One qubit and two modes with transverse and longitudinal coupling

With Pauli matrices X, Y, Z and untruncated oscillators a and b, in units of a's quantum,
H = Z + a†a + 0.5b†b + 0.5X(a + a†) + 0.4Z(b + b†).
Bound the ground energy E from below, by sums of squares and by constraints on the ground state's moments.

Bounds are rounded outwards (lower ones down, upper ones up). Gaps and percentages come from the printed numbers, unless stated otherwise.

H is real and commutes with Z(−1)^(a†a). A Ritz state with up to 10 quanta gives E ≤ −1.38374937, which is S ≈ 0.384 below the uncoupled level at −1.000. Dropping the squares A†A with A = 0.5X + a and 0.5A†A with A = 0.8Z + b leaves −0.57 + Z, so E ≥ −1.5700, a gap of 0.49 S.

Any other squares A†A may be dropped too, if what remains acts on the qubit alone. Letting A combine a, a†, b, b† and qubit operators of the same symmetry gives −1.4123, closing 85% of that gap. Further terms in A, the best pair first, with the runners-up in brackets:
iYb and iYb†: −1.3897, 97% closed (in their place, the pair with iYa would reach about −1.3897 and that with Xb −1.3914).
Xb and Xb†: −1.3855, 99% closed (in their place, the pair with Za would reach about −1.3869 and that with Xa −1.3887).
Za and Za†: −1.38388, 99.9% closed (in their place, the pair with Xa would reach about −1.38541 and that with iYa −1.38541).

Pruned and rounded, such a certificate is H = R + Σ Qᵢⱼvᵢ†vⱼ, with Q positive semidefinite and given by its lower triangle:
v = (X, iY, a, a†, iYb, iYb†),
Q = [0.86; −0.5, 0.481; 0.318, −0.126, 0.954; 0.182, −0.126, 0, 0.046; −0.368, −0.018, −0.003, −0.068, 0.494; −0.032, 0.018, −0.068, −0.003, 0, 0.006].
Expanding reproduces H's terms with oscillators, here up to adjoints:
Xa: 0.318 + 0.182 = 0.5
Zb: 0.368 + 0.032 = 0.4
a†a: 0.954 + 0.046 = 1
b†b: 0.494 + 0.006 = 0.5
b: −0.018 + 0.018 = 0
iYa: 0.126 − 0.126 = 0
iYab: 0.068 − 0.068 = 0
iYb†a: 0.003 − 0.003 = 0
What remains is R = −1.393, so E ≥ −1.393. This short version closes 95% of the first gap.

Allowing every A that is linear in the oscillators is the same as minimizing ⟨H⟩ over moments of degree 2 with all ⟨A†A⟩ ≥ 0, and gives −1.38388. An eigenstate also has ⟨[H, O]⟩ = 0, which that optimum violates. For example, with shares from unrounded bounds:
[H, Xa] = −0.5 − Xa + 2iYa + 0.8i(Yab + Yb†a) has the mean 0.0014. Imposed alone, it closes under 1% of what is left.
[H, iYa] = −0.5Z + 2Xa − iYa − Za² − Za†a + 0.8(Xab + Xb†a) has the mean 2.7e-4. Imposed alone, it closes under 1% of what is left.
A ground state has ⟨O†[H, O]⟩ ≥ 0 as well, since O cannot lower its energy. The cases that limit the fourth moments are
O = a²: ⟨Xa†²a + 2a†²a²⟩ ≤ 0.
O = ab: ⟨0.4Za†b†a + 0.5Xa†b†b + 1.5a†b†ab⟩ ≤ 0.
O = b²: ⟨0.8Zb†²b + b†²b²⟩ ≤ 0.

In the table O runs over the products whose commutator fits the degree, and ⟨Oᵢ†[H, Oⱼ]⟩ is a positive matrix.
constraints | moments | lower bound | gap/S | time
degree 2: squares | 17 | −1.38388 | 3.4e-4 | 10 ms
and [H, O] | 17 | −1.383838 | 2.3e-4 | 20 ms
and O†[H, O] | 17 | −1.383838 | 2.3e-4 | 20 ms
degree 4: squares alone | 75 | −1.38388 | 3.4e-4 | 50 ms
and O†[H, O] for O = a², ab, b² | 75 | −1.3837529 | 9.2e-6 | 40 ms
and [H, O] | 75 | −1.3837517 | 6.1e-6 | 50 ms
and O†[H, O] | 75 | −1.38374938* | 2.6e-8 | 70 ms
*Proved, but the solver was too inaccurate to tell whether these constraints give more.
Squares of degree 4 alone gain nothing, as their quartic terms cannot cancel. The solver's residuals are bounded with the ground state's ‖aᵏψ‖ ≤ 0.5ᵏ and ‖bᵏψ‖ ≤ 0.8ᵏ, which follow from taking those powers for O. Maximizing ⟨H⟩ under the last row's constraints gives E ≤ −1.3837493 with no trial state.

With ⟨H⟩ held below the Ritz bound, the sixth row encloses these moments of the equal mixture of ground states:
moment | first row's optimum (uncertified) | proved
⟨Z⟩ | −0.966 | [−0.9666, −0.9665]
⟨Xa⟩ | −0.135 | [−0.1348, −0.1347]
⟨Zb⟩ | −0.754 | [−0.7537, −0.7536]
⟨a²⟩ | 0.068 | [0.0673, 0.0674]
⟨a†a⟩ | 0.021 | [0.0211, 0.0213]
⟨b†b⟩ | 0.598 | [0.5986, 0.5987]